Ground state of 13 particles with the Yukawa repulsion exp(−r)/r on a ring torus

13 identical classical particles lie on the torus (ρ − 3)² + z² = 1 (ρ is the distance from the z axis). Each of the 78 pairs adds v = exp(−r)/r, with r the straight-line distance. Enclose the lowest energy E₀ over all configurations.

Bounds are rounded outwards (lower ones down, upper ones up). Gaps come from the printed bounds.

The tangent in r² at r = 5.89 gives v ≥ 0.0020881 − 4.6650×10⁻⁵r² (rounded outwards). All points lie in a ball of squared radius 16, so Σ_pairs r² ≤ 2704, and E₀ ≥ 0.036. A regular 13-gon at ρ = 4 has the distances 1.915, 3.718, 5.305, 6.584, 7.48, 7.942. Unrounded, they give v = 0.0770, 0.00653, 0.000936, 0.000210, 7.54×10⁻⁵, 4.48×10⁻⁵, so E₀ ≤ 1.103.

The best of 600 numerical descents (point group C2), with its particles grouped by place on the meridian, and with distances and energies from the unrounded positions:
particles | ρ | z | azimuths φ (°) | nearest r | Σv within
6 | 3.07 to 3.63 | 0.78 to 1 | 0 85 143 198 254 308 | 2.27 to 2.43 | 0.0744
1 | 4 | 0 | 32 | 2.361 | 0
6 | 3.07 to 3.63 | −1 to −0.78 | 64 116 170 226 280 339 | 2.27 to 2.43 | 0.0744
Pairs between rows add 0.0510 (1 with 2), 0.4316 (1 with 3), 0.0510 (2 with 3). The total, verified and rounded up, gives E₀ ≤ 0.683.

Let K(x, x′) = Σ_m K_m(s, s′) cos m(φ − φ′), s being the place on the meridian. If each K_m is a positive semidefinite form in a few functions of s, then Σ_ij K, with i = j included, is a sum of squares. Subtracting it and sharing the one-body terms among the pairs gives E₀ ≥ 78 min [v − 2K(x, x′) + W(x) + W(x′)] with W = −K(x, x)/12. With functions adapted to the trial configuration above, a semidefinite program picks K at sampled positions, and the minimum is then bounded rigorously on small cells that cover all positions. Its dual, the relaxed optimum, is a pair distribution that no configuration need have. The table gives its (uncertified) particle count and mean z in zones cut midway between the rows above. Gaps are relative to 13a|v′(a)| = 1.63, with a = 2.42 the median nearest distance.
functions for m = 0, 1, … | relaxed optimum | lower bound | gap | seconds
3 1 1 1 | 6.24 at 0.7, 0.39 at 0.06, 6.37 at −0.7 | 0.312 | 23% | 6.0
4 3 1 1 1 | 5.15 at 0.84, 2.48 at 0.03, 5.37 at −0.83 | 0.472 | 13% | 6.0
6 4 3 3 2 1 1 | 4.27 at 0.8, 3.83 at 0.09, 4.9 at −0.76 | 0.644 | 2.4% | 7.2
7 5 5 5 4 3 3 2 1 1 | 6.49 at 0.9, 0.02 at −0.02, 6.49 at −0.9 | 0.665 | 1.1% | 9.2
10 9 7 7 7 6 5 4 3 3 2 2 1 | 6.49 at 0.9, 0.01 at −0.01, 6.5 at −0.9 | 0.666 | 1.0% | 10

Of the best kernel's gap of 0.017 (with shares from unrounded values), 25% is the trial's Σ_ij K, led by m = 2 (7%), m = 3 (6%), m = 4 (4%) and m = 5 (3%). Passing from sampled positions to whole cells loses 3%, and the rest is pairs above the minimum.

In all, 0.666 ≤ E₀ ≤ 0.683, a gap of 1.0% against the tangent's 40%.